Free energy of the spin-½ XYZ model on the triangle-centred kagome lattice with two types of bond at T = 20

The infinite triangle-centred kagome lattice has sites A to E in each cell (x,y). With a bare letter meaning cell 0, the bonds of type 1 are the translates of A–B, A–C(−1,0), A–E(0,−1), B–C, B–C(−1,0), B–E, B–E(0,−1), C–E and C–E(1,−1); those of type 2 are the translates of B–D, C–D and D–E. Each site has Pauli matrices X, Y, Z, and H is the sum of XᵢXⱼ − 2 YᵢYⱼ + 4 ZᵢZⱼ over bonds of type 1 and 2 XᵢXⱼ − 4 YᵢYⱼ + 8 ZᵢZⱼ over bonds of type 2. Bound f = −T ln tr e^(−H/T) per site.

Bounds are rounded outwards (lower ones down, upper ones up). Gaps and their scale Δ come from the printed numbers, and Δ is rounded up.

Cover the lattice with copies of a tile of N sites. The product of their Gibbs states gives Nf ≤ −T ln tr e^(−H_tile/T) + ⟨cut bonds⟩ (Gibbs–Bogoliubov). For a lower bound, put bonds related by H's symmetries in one class, and divide each coupling in the tile by the share of its class that the tiles keep. H is then the mean of that tiling's symmetric images, and as f is concave in H, Nf is at least the scaled tile's free energy.

The tile 1 = A, 2 = B, 3 = C, 4 = D, 5 = E has the trace 2e^(1.21) + 2e^(1.03) + 2e^(0.78) + 2e^(0.74) + 2e^(0.63) + … ≈ 43.808, and the cut bonds average zero, so f ≤ −15.1192. It lacks a class of bond, and so gives no lower bound.

These are the bounds from the tiles found to keep the most squared coupling, with times that leave out that search.
N | bonds kept | f ≥ | f ≤ | time
5 | 7 of 12 | – | −15.1192 | 0.01 s
10 | 16 of 24 | −16.6379 | −15.2023 | 0.6 s

Now order the sites by y, then x, then letter. Give each a shield, a few earlier sites, and let h be its bonds to earlier sites. By strong subadditivity, f is at least the mean over sites of ⟨h⟩ − T[S(site and shield) − S(shield)]. Each term alone is at least −T ln λmax(R), where R is e^(−h/T) traced over the site.
A has the earlier neighbours C(−1,0), E(0,−1), and R has eigenvalues 2.000, 2.045, 2.168, 2.198. Its shield then grows by E(1,−1), E(−1,0).
B has the earlier neighbours A, C(−1,0), E(0,−1), and R has eigenvalues 2.051 (×4), 2.117 (×2), 2.404 (×2). Its shield then grows by E(1,−1).
C has the earlier neighbours B, E(1,−1), and R has eigenvalues 2.000, 2.045, 2.168, 2.198. Its shield then grows by E(2,−1), E(−1,0).
D has the earlier neighbours C, B, and R has eigenvalues 2.000, 2.170, 2.683, 2.811. Its shield then grows by E(−1,0), E(2,−1).
E has the earlier neighbours D, C, B, and R has eigenvalues 2.046 (×2), 2.200 (×2), 2.262 (×2), 2.736 (×2). Its shield then grows by E(−1,0).
So −4 ln(2.198 × 2.404 × 2.198 × 2.811 × 2.736) gives f ≥ −17.97. The Markov entropy decomposition instead minimizes that mean over density matrices that agree wherever their images under H's symmetries overlap, with shields grown to k sites. Its gap to the best tiling's f ≤ −15.2023 is given relative to Δ = 1.67, the most that the best lower bound lets f lie below −T ln 2.
k | unknown averages | f ≥ | gap/Δ | time
2 | 33 | −15.5572 | 21% | 0.3 s
3 | 114 | −15.5419 | 20% | 0.3 s
4 | 486 | −15.5291 | 20% | 0.9 s

These are some uncertified averages in the density matrices that attain those bounds.
average | k = 2 | k = 3 | k = 4
⟨XX⟩ on A, B | −0.026 | −0.026 | −0.026
⟨YY⟩ on A, B | 0.112 | 0.109 | 0.107
⟨ZZ⟩ on A, B | −0.131 | −0.129 | −0.130
⟨XX⟩ on B, C | −0.021 | −0.022 | −0.023
⟨YY⟩ on B, C | 0.144 | 0.138 | 0.129
⟨ZZ⟩ on B, C | −0.078 | −0.072 | −0.063
⟨XX⟩ on B, C(−1,0) | −0.023 | −0.025 | −0.026
⟨YY⟩ on B, C(−1,0) | 0.133 | 0.119 | 0.107
⟨ZZ⟩ on B, C(−1,0) | −0.126 | −0.131 | −0.130

With translations as the only lattice symmetry, k = 3 gives −15.5703. For comparison, the high-temperature series −T ln 2 − (441/10)T⁻¹ + (1233/5)T⁻² + (2199/20)T⁻³ is no bound. It is set beside the bounds on f here.
T | k = 3 ≥ | tiles ≤ | series
80 | −55.974 | −55.867 | −55.964
40 | −28.693 | −28.497 | −28.673
20 | −15.542 | −15.202 | −15.438
10 | −9.605 | −9.030 | −8.766
5 | −7.376 | −6.420 | −1.542